Raising a lower bound with dressed operators: 7 electrons in 7 orbitals of the radical [CH]=[SiH2] with its C–Si bond stretched to 2.85 Å

The radical CH₃Si (SMILES [CH]=[SiH2]), with its C–Si bond stretched from 1.77 to 2.85 Å. Bond lengths in Å: Si–H4 1.48; Si–H5 1.46. We keep 7 electrons in 7 localized ROHF/cc-pVDZ orbitals of the doublet, and freeze the other 16. Filled in the mean field: 1 = σ(Si–H5), 2 = σ(Si–H4), 3 = σ(C–Si). Half filled: 4 = p(Si). Empty: 5 = σ*(C–Si), 6 = σ*(Si–H4), 7 = σ*(Si–H5).

Let a_p and b_p remove an up and a down electron from orbital p, and E_pq = a_p†a_q + b_p†b_q. Then H = Σ h_pq E_pq + ½ Σ (pq|rs) (E_pq E_rs − δ_qr E_ps) is defined by these rounded integrals, with h_pq = h_qp and (pq|rs) = (qp|rs) = (rs|pq). Any others are set to zero. That can drop small repulsion integrals, apart from their mean field, which we add to h. With that and the rounding, this H is only a model of the active space. Energies are in millihartree.
h11 = −2426, h22 = −2409, h33 = −1980, h44 = −1974, h55 = −1701, h66 = −1816, h77 = −1819, h12 = −77, h13 = −141, h15 = −39, h16 = −39, h17 = −88, h23 = −143, h25 = −49, h26 = −94, h27 = −42, h35 = 292, h36 = −23, h37 = −47, h56 = 34, h57 = 39, h67 = −15
(11|11) = 573, (11|22) = 273, (11|33) = 236, (11|44) = 305, (11|55) = 231, (11|66) = 298, (11|77) = 486, (22|22) = 566, (22|33) = 232, (22|44) = 304, (22|55) = 226, (22|66) = 485, (22|77) = 296, (33|33) = 391, (33|44) = 279, (33|55) = 376, (33|66) = 256, (33|77) = 258, (44|44) = 340, (44|55) = 254, (44|66) = 309, (44|77) = 309, (55|55) = 411, (55|66) = 243, (55|77) = 243, (66|66) = 462, (66|77) = 311, (77|77) = 460
(13|13) = 9, (14|14) = 21, (15|15) = 16, (16|16) = 17, (17|17) = 111, (23|23) = 11, (24|24) = 21, (25|25) = 19, (26|26) = 111, (27|27) = 17, (34|34) = 32, (35|35) = 122, (36|36) = 19, (37|37) = 19, (45|45) = 16, (46|46) = 20, (47|47) = 20, (56|56) = 16, (57|57) = 16, (67|67) = 21
(11|13) = 27, (11|15) = 41, (11|17) = −80, (11|23) = 9, (11|25) = 16, (11|26) = 40, (11|27) = 37, (11|35) = −57, (11|36) = −11, (11|37) = 40, (11|56) = 24, (11|57) = −38, (11|67) = 26, (22|13) = 9, (22|15) = 15, (22|16) = 37, (22|17) = 39, (22|23) = 31, (22|25) = 48, (22|26) = −77, (22|35) = −61, (22|36) = 37, (22|37) = −9, (22|56) = −36, (22|57) = 21, (22|67) = 26, (33|15) = −27, (33|16) = −10, (33|17) = 35, (33|25) = −29, (33|26) = 36, (33|27) = −9, (33|36) = −14, (33|37) = −8, (33|56) = 12, (33|67) = −24, (44|12) = 8, (44|13) = 20, (44|17) = 37, (44|23) = 20, (44|26) = 38, (44|35) = −67, (44|37) = 9, (55|13) = −8, (55|15) = −30, (55|17) = 26, (55|23) = −13, (55|25) = −33, (55|26) = 26, (55|35) = 59, (55|36) = −9, (55|56) = 13, (55|67) = −16, (66|13) = 16, (66|15) = 9, (66|16) = 25, (66|17) = 38, (66|23) = 23, (66|25) = 36, (66|26) = −65, (66|35) = −67, (66|36) = 22, (66|56) = −23, (66|57) = 10, (66|67) = 17, (77|13) = 21, (77|15) = 30, (77|17) = −66, (77|23) = 16, (77|25) = 10, (77|26) = 39, (77|27) = 24, (77|35) = −67, (77|37) = 25, (77|56) = 12, (77|57) = −25, (77|67) = 16
(12|17) = 10, (12|26) = 10, (13|17) = 10, (13|35) = −21, (13|37) = 9, (14|24) = 10, (14|34) = 14, (14|46) = 8, (14|47) = 18, (15|17) = −22, (15|25) = 8, (15|35) = −15, (15|67) = 11, (16|17) = 11, (16|25) = 8, (16|26) = −8, (16|36) = 9, (16|57) = 8, (16|67) = 13, (17|27) = −8, (17|35) = −14, (17|57) = 17, (17|67) = −10, (23|26) = 9, (23|35) = −25, (23|36) = 10, (24|34) = 14, (24|46) = 17, (24|47) = 8, (25|26) = −23, (25|35) = −17, (25|67) = 11, (26|27) = 10, (26|35) = −14, (26|56) = 19, (26|67) = −9, (27|37) = 9, (27|56) = 8, (27|67) = 13, (34|45) = −20, (34|46) = 11, (34|47) = 12, (36|37) = −11, (36|56) = −14, (36|57) = 12, (37|56) = 12, (37|57) = −15, (56|57) = −9

E₀ is the lowest energy of this finite-basis H for 7 electrons with total spin 1/2. ⟨H⟩ is linear in the moments γ_pq = ⟨E_pq⟩ and Γ(pq|rs) = ⟨E_pq E_rs⟩ − δ_qr γ_ps, the spin-free one- and two-electron reduced density matrices (RDMs). As H is real, we can take the state to be real, with γ_pq = γ_qp and Γ(pq|rs) = Γ(rs|pq) = Γ(qp|sr). Minimizing ⟨H⟩ over all values of the moments that meet a chosen set of necessary conditions is a semidefinite program, and gives a lower bound (the variational 2-RDM method, or bootstrap).

Our operators are the excitations E_pq, the triplet excitations M_pq = √6 b_p†a_q, the singlet pairs S_pq = b_q a_p + b_p a_q, the triplet pairs T_pq = √6 a_q a_p, the hole pairs S† and T†, and c_p = √2 a_p and c†. The square roots only clear fractions. Averaging a state over all directions of its spin leaves γ and Γ unchanged, so we always do so, for trial states too. Then γ and Γ determine the averages of our operators' products. Normal ordering gives
⟨S_pq†S_rs⟩ = Γ(pr|qs) + Γ(ps|qr)
For holes, add 2δ_pq w_rs + 2δ_rs w_pq − δ_ps w_rq − δ_rq w_ps to each Γ(pq|rs), where w = δ − γ.

The N-representability conditions that we impose are:
- Sum rules, two for the number of electrons and one for the total spin: Σ γ_pp = 7, Σ_r Γ(pq|rr) = 6γ_pq and Σ Γ(pq|qp) = −12.
- Box bounds: 0 ≤ γ_pp ≤ 2, 0 ≤ Γ(pp|qq) ≤ 4, and any other γ is within ±1 and Γ within ±2.
- ⟨A†A⟩ ≥ 0 for each single operator A above.
- The square O†O has ⟨O†O⟩ ≥ 0 for every real combination O of the operators in a chosen basis, so that their moment matrix ⟨A†B⟩ is positive semidefinite. It has a block for each type of operator, and the constant 1 counts as type E. Complete blocks give the P (S, T), Q (S†, T†) and G (E, M) conditions.

This H is small enough to diagonalize, so we do that first. To make a trial state, we take the main kets of the exact lowest state, and optimize and round their amplitudes. This trial state, which we don't normalize, gives an upper bound. In its kets, pq creates the singlet pair a_p†b_q† + a_q†b_p†, pp creates a_p†b_p†, and a lone p creates a_p†.
ψ = 100|11 22 33 4⟩ − 29|11 22 55 4⟩ − 18|11 22 45 3⟩ − 9|11 33 66 4⟩ − 9|22 33 77 4⟩ − 6|11 23 55 4⟩ − 6|13 22 55 4⟩ − 3|11 22 35 4⟩ + 3|11 33 45 2⟩ − 3|11 33 55 4⟩ + 3|11 33 56 4⟩ + 3|11 55 66 4⟩ + 3|22 33 45 1⟩ + 3|22 33 57 4⟩ + 3|22 55 77 4⟩ + 2|11 22 46 3⟩ + 2|11 22 47 3⟩ − 2|11 24 33 6⟩ + 2|12 33 55 4⟩ − 2|14 22 33 7⟩ − 2|22 33 55 4⟩ + |11 22 56 4⟩ + |11 24 55 6⟩ − |11 25 36 4⟩ + |11 45 66 3⟩ − |12 33 66 4⟩ − |12 33 77 4⟩ + |14 22 55 7⟩ − |16 25 33 4⟩ + |17 22 35 4⟩ − |22 33 67 4⟩ + |22 45 77 3⟩
Its energy is U ≈ −9519.934, and its correlation energy, counted from its first ket, is 72. The orbitals hold 1.97, 1.97, 1.79, 1.00, 0.23, 0.02 and 0.02 electrons. By the gap we mean U minus the lower bound, and by a gain or loss a rise or fall of the lower bound. We also solve with complete blocks beforehand, and use that bound and E₀ to judge our progress and decide when to stop.

We start with these operators in the basis:
Complete blocks: E, M, S, T†
The bound is then −9545.48.

The solver's cost grows with the size of the moment matrix, so here we add dressed operators: fixed combinations of up to 4 terms, each of which takes only one row. To find candidates, we take the matrix that each block would have if it were complete, as 1 − θ times its value at the minimizer plus θ times its value in ψ. We search it for small submatrices with a negative eigenvalue, and round the lowest eigenvectors of the most promising. There are three ways to use each: imposing only its own square, adding it to the basis as one operator, so that it can mix with the others in its block, and adding each of its terms separately. Each way includes the one before. At each step we try each candidate as one operator, and keep the one that gains most. Afterwards we compare the three ways for the winner and a random sample of the others. Choices are made before rounding, and ties or very near ties are broken arbitrarily. Gains, losses and computed bounds follow from the rounded gaps, so a very small gain or loss shows as zero. Moments, matrix entries, weights and other diagnostics are each rounded from unrounded values, so they can disagree in the last digits, or show as zero when small. Numbers are computed in floating point unless they are called proved. Proved bounds are rounded outwards, and the windows between them come from the printed numbers, as do percentages. By the minimizer we mean the optimal moments, taken near their analytic centre if they aren't unique.

The dual solution is a certificate: it writes ⟨H⟩ as the bound plus nonnegative terms, such as weighted squares. A term's slack is its value in ψ, so the slacks add up to the gap and show where the bound, or ψ, falls short. In a tight certificate, an operator's square can therefore have a large weight only if the operator nearly annihilates ψ. A certificate's split into squares isn't unique, so squares that we quote in different places can come from different splits. If a square averages to −v at the minimizer, forcing it up to zero should raise the bound by about kv²/2, where k is its stiffness. A new operator often gains more than that, since it allows other squares too. One extra solve gives the stiffness of every square: 1/k = gᵀ(∇²Φ)⁻¹g, where g is the gradient of that average with respect to the independent moments, and Φ = −μ Σ log det is the interior-point solver's barrier, summed over the blocks and scalar inequalities, at the central path's point with μ = gap/200.

Step 1. The gap is 25.55. We try 6 candidates, and show 4.
Terms with most slack, taking at most one from each block: the square of E34 + 0.88 E14 + 0.87 E24 + 0.68 E47 + … with weight 31 has 4.0; the square of S77 + 0.93 S66 + 0.51 S44 + 0.35 S55 + … with weight 27 has 3.1.
The off-diagonal moments that lower the minimizer's energy most, relative to ψ, are γ35 = 0.049 (0.070 in ψ; coefficient 584 in ⟨H⟩, counting every term with this moment), Γ(35|35) = −0.57 (−0.50 in ψ; coefficient 122 in ⟨H⟩) and Γ(26|26) = −0.22 (−0.17 in ψ; coefficient 111 in ⟨H⟩).
The minimizer has Γ(14|14) = −0.106 (0.00 in ψ; coefficient 21 in ⟨H⟩), γ11 = 1.956, γ44 = 0.981, Γ(11|11) = 1.94 and Γ(44|44) = 0.02. For O = S11† + 0.9 S44†,
⟨O†O⟩ = [4 − 4γ11 + 2Γ(11|11)] + 0.81[4 − 4γ44 + 2Γ(44|44)] + 3.6Γ(14|14) = 0.06 + 0.09 − 0.38 = −0.23, against 0.039 in ψ.
θ | O | ⟨O†O⟩ | in ψ | k | kv²/2 | gain from its square | as one operator | as separate terms
0.7 | S44† + 0.9 S22† + 0.6 S11† + 0.1 S66† | −0.51 | 0.026 | 6.0 | 0.78 | 0.81 | 0.81 | 0.87
0.7 | S44† + 0.7 S22† + 0.6 S11† | −0.40 | 0.035 | 7.7 | 0.62 | 0.66 | 0.66 | 0.69
0 | S35† − 0.9 S12† | −0.093 | 0.0095 | 54 | 0.23 | 0.28 | 0.28 | 0.29
0 | S11† + 0.9 S44† | −0.23 | 0.039 | 8.9 | 0.24 | 0.27 | 0.27 | 0.27
We keep S44† + 0.9 S22† + 0.6 S11† + 0.1 S66†. To see why S22† and S66† go together, note that S22†|11 33 66 4⟩ = S66†|11 22 33 4⟩. These kets have amplitudes −9 and 100 in ψ, so they cancel in S22† + 0.09 S66†. Its square averages to 0.010 in ψ, against 0.040 for S22† alone.

Step 2. The gap is 24.74. We try 5 candidates.
The minimizer has Γ(34|34) = −0.077 (0.00 in ψ; coefficient 32 in ⟨H⟩), Γ(35|35) = −0.567 (−0.50 in ψ; coefficient 122 in ⟨H⟩), γ33 = 1.774, γ44 = 0.973, γ55 = 0.27, Γ(33|33) = 1.746, Γ(44|44) = 0.011, Γ(45|45) = 0.02 and Γ(55|55) = 0.23. For O = S33† + 0.7 S44† + 0.3 S55†,
⟨O†O⟩ = [4 − 4γ33 + 2Γ(33|33)] + 0.49[4 − 4γ44 + 2Γ(44|44)] + 0.09[4 − 4γ55 + 2Γ(55|55)] + 2.8Γ(34|34) + 1.2Γ(35|35) + 0.84Γ(45|45) = 0.396 + 0.064 + 0.304 − 0.216 − 0.680 + 0.017 = −0.115, against 0.002 in ψ.
θ | O | ⟨O†O⟩ | in ψ | k | kv²/2 | gain from its square | as one operator | as separate terms
0 | S35† − 0.9 S12† | −0.10 | 0.009 | 54 | 0.27 | 0.28 | 0.63 | 0.65
0 | S33† + 0.8 S11† + 0.8 S44† + 0.4 S55† | −0.35 | 0.056 | 6.0 | 0.37 | 0.51 | 0.81 | 1.22
0 | S33† + 0.7 S44† + 0.3 S55† | −0.12 | 0.002 | 16 | 0.12 | 0.20 | 0.67 | 1.21
0.7 | S33† + 0.8 S44† + 0.6 S11† + 0.3 S55† | −0.28 | 0.015 | 7.6 | 0.30 | 0.48 | 0.74 | 1.22
0 | S33† + 0.8 S22† + 0.4 S55† | −0.10 | 0.054 | 17 | 0.09 | 0.11 | 0.86 | 1.20
We keep S33† + 0.8 S22† + 0.4 S55†. Note that S33†|11 22 55 4⟩ = S55†|11 22 33 4⟩. These kets have amplitudes −29 and 100 in ψ, so they cancel in S33† + 0.29 S55†. Its square averages to 0.0016 in ψ, against 0.29 for S33† alone.

Step 3. The gap is 23.88. We try 6 candidates, and show 4.
The minimizer has Γ(14|14) = −0.06 (0.00 in ψ; coefficient 21 in ⟨H⟩) and Γ(24|34) = −0.05 (0.00 in ψ; coefficient 28 in ⟨H⟩). For A = S44†, B = S11†, C = S23† and D = S12†,
⟨A†A⟩ = 4 − 4γ44 + 2Γ(44|44) = 0.12
⟨A†B⟩ = 2Γ(14|14) = −0.12, ⟨B†B⟩ = 4 − 4γ11 + 2Γ(11|11) = 0.07
⟨A†C⟩ = 2Γ(24|34) = −0.10, ⟨B†C⟩ = 2Γ(12|13) = −0.02, ⟨C†C⟩ = 2 − γ22 − γ33 + Γ(22|33) + Γ(23|32) = 0.04
⟨A†D⟩ = 2Γ(14|24) = −0.08, ⟨B†D⟩ = −2γ12 + 2Γ(11|12) = 0.00, ⟨C†D⟩ = −γ13 + Γ(12|23) + Γ(13|22) = 0.00, ⟨D†D⟩ = 2 − γ11 − γ22 + Γ(11|22) + Γ(12|21) = 0.02
So O = A + 0.8B + 0.8C + 0.6D has ⟨O†O⟩ = −0.28, against 0.024 in ψ.
θ | O | ⟨O†O⟩ | in ψ | k | kv²/2 | gain from its square | as one operator | as separate terms
0 | S35† − 0.9 S12† | −0.056 | 0.0095 | 58 | 0.09 | 0.09 | 0.95 | 0.98
0 | S44† + 0.9 S11† + 0.9 S23† | −0.24 | 0.037 | 4.9 | 0.14 | 0.19 | 0.50 | 0.51
0.7 | S44† + 0.9 S23† + 0.7 S11† | −0.20 | 0.026 | 6.5 | 0.13 | 0.19 | 0.49 | 0.51
0 | S44† + 0.8 S11† + 0.8 S23† + 0.6 S12† | −0.28 | 0.024 | 6.7 | 0.26 | 0.40 | 0.87 | 0.92
We keep S35† − 0.9 S12†. Since S12† puts an electron into the nearly full σ(Si–H5), it nearly annihilates ψ, and its square averages to only 0.0022 there.

Step 4. The gap is 22.93. We try 7 candidates, and show 5.
The minimizer has Γ(14|14) = −0.08 (0.00 in ψ; coefficient 21 in ⟨H⟩) and Γ(24|34) = −0.06 (0.00 in ψ; coefficient 28 in ⟨H⟩). For A = S11†, B = S44†, C = S23† and D = S77†,
⟨A†A⟩ = 4 − 4γ11 + 2Γ(11|11) = 0.06
⟨A†B⟩ = 2Γ(14|14) = −0.16, ⟨B†B⟩ = 4 − 4γ44 + 2Γ(44|44) = 0.12
⟨A†C⟩ = 2Γ(12|13) = −0.01, ⟨B†C⟩ = 2Γ(24|34) = −0.11, ⟨C†C⟩ = 2 − γ22 − γ33 + Γ(22|33) + Γ(23|32) = 0.04
⟨A†D⟩ = 2Γ(17|17) = −0.42, ⟨B†D⟩ = 2Γ(47|47) = 0.02, ⟨C†D⟩ = 2Γ(27|37) = −0.11, ⟨D†D⟩ = 4 − 4γ77 + 2Γ(77|77) = 3.93
So O = A + 0.9B + 0.7C + 0.1D has ⟨O†O⟩ = −0.32, against 0.011 in ψ.
θ | O | ⟨O†O⟩ | in ψ | k | kv²/2 | gain from its square | as one operator | as separate terms
0 | S11† + 0.9 S44† + 0.7 S23† + 0.1 S77† | −0.32 | 0.011 | 6.8 | 0.35 | 0.40 | 0.91 | 1.10
0 | S44† + 0.9 S11† + 0.8 S23† | −0.29 | 0.035 | 5.8 | 0.24 | 0.29 | 0.65 | 0.69
0.7 | S11† + S44† + 0.7 S23† + 0.1 S77† | −0.35 | 0.011 | 5.5 | 0.34 | 0.38 | 0.90 | 1.10
0.7 | S44† + 0.8 S23† + 0.7 S11† | −0.24 | 0.024 | 7.9 | 0.23 | 0.29 | 0.63 | 0.69
0 | S11† + S44† + 0.6 S13† | −0.22 | 0.041 | 7.9 | 0.19 | 0.20 | 0.53 | 0.64
We keep S11† + 0.9 S44† + 0.7 S23† + 0.1 S77†. Note that S11†|22 33 77 4⟩ = S77†|11 22 33 4⟩. These kets have amplitudes −9 and 100 in ψ, so they cancel in S11† + 0.09 S77†. Its square averages to 0.0093 in ψ, against 0.039 for S11† alone.

Step 5. The gap is 22.02. We try 7 candidates, and show 4.
Slack in each block or other part of the certificate, leaving out any that rounds to zero: single operators 0.1, E 9.9, M 7.6, S 3.7, S† 0.3, T† 0.4.
The minimizer has Γ(33|44) = 1.69 (1.79 in ψ) and Γ(22|44) = 1.89 (1.97 in ψ). For A = S34†, B = S24†, C = S14† and D = S45†,
⟨A†A⟩ = 2 − γ33 − γ44 + Γ(33|44) + Γ(34|43) = 0.083
⟨A†B⟩ = −γ23 + Γ(23|44) + Γ(24|43) = −0.002, ⟨B†B⟩ = 2 − γ22 − γ44 + Γ(22|44) + Γ(24|42) = 0
⟨A†C⟩ = −γ13 + Γ(13|44) + Γ(14|43) = −0.011, ⟨B†C⟩ = −γ12 + Γ(12|44) + Γ(14|42) = 0.003, ⟨C†C⟩ = 2 − γ11 − γ44 + Γ(11|44) + Γ(14|41) = 0.01
⟨A†D⟩ = −γ35 + Γ(34|45) + Γ(35|44) = 0.297, ⟨B†D⟩ = −γ25 + Γ(24|45) + Γ(25|44) = −0.055, ⟨C†D⟩ = −γ15 + Γ(14|45) + Γ(15|44) = −0.08, ⟨D†D⟩ = 2 − γ44 − γ55 + Γ(44|55) + Γ(45|54) = 0.93
So O = A − 0.7B − 0.5C − 0.4D has ⟨O†O⟩ = −0.050, against 0.082 in ψ.
θ | O | ⟨O†O⟩ | in ψ | k | kv²/2 | gain from its square | as one operator | as separate terms
0.7 | S13† + 0.8 S44† + 0.4 S23† + 0.3 S33† | −0.16 | 0.003 | 24 | 0.31 | 0.33 | 0.49 | 1.02
0.7 | S13† + 0.8 S44† | −0.11 | 0.014 | 22 | 0.13 | 0.16 | 0.32 | 0.55
0 | S13† + 0.7 S44† + 0.2 S33† | −0.12 | 0.002 | 30 | 0.22 | 0.23 | 0.41 | 0.77
0 | S34† − 0.7 S24† − 0.5 S14† − 0.4 S45† | −0.050 | 0.082 | 65 | 0.08 | 0.18 | 0.18 | 0.19
We keep S13† + 0.8 S44† + 0.4 S23† + 0.3 S33†. Since S23† puts an electron into the nearly full σ(Si–H4), it nearly annihilates ψ, and its square averages to only 0.014 there.

With 5 dressed operators, the bound is −9541.46 and the gap is 21.53. We stop here, because the gap meets our target of 21.92. We did try 4 more candidates, which would have gained up to 0.18, but we leave them out. The operators' squares alone would leave a gap of 23.94, and their separate terms (11 operators) would leave 20.38.
For comparison, a greedy search with up to 5 plain operators, which also adds many operators at once and prunes them, picks these, with the gap after each: S11†, S22†, S33†, S44† and S55† → 23.73.

Completing every block, which gives all of P, Q and G, would leave a gap of 18.96. Adding the T1 and T2 conditions as well, ⟨O†O + OO†⟩ ≥ 0 for every cubic O, would leave 5.79.

The sum-of-squares certificate for the conditions that we chose, rounded to rational numbers and verified in exact arithmetic, proves E₀ ≥ −9541.47. These are some of its main squares:
weight | operator | slack
142 | E11 + 0.81 E77 − 0.49 E17 − 1.21 + … | 1.1
132 | E22 + 0.83 E66 − 0.6 E26 − 1.42 + … | 1.5
103 | E35 + 0.8 E55 + 0.61 E33 − 1.35 + … | 0.9
77 | M26 + 0.2 M36 + 0.12 M27 − 0.11 M62 + … | 1.6
75 | M17 + 0.21 M37 + 0.13 M16 + 0.12 M11 + … | 1.4
16 | M35 + 0.58 M33 − 0.28 M53 + 0.19 M36 + … | 1.3
The sum E33 + E55 counts the electrons in σ(C–Si) and σ*(C–Si) together, and that number fluctuates much less than its parts: its variance is 0.027 in ψ, against 0.35 for E55 alone.

With the trial state, we have proved −9541.47 ≤ E₀ ≤ −9519.93, a window of 21.54, or 30% of ψ's correlation energy. Our earlier diagonalization gave E₀ ≈ −9523.98, so the lower bound is off by 17.49 and the upper by 4.05.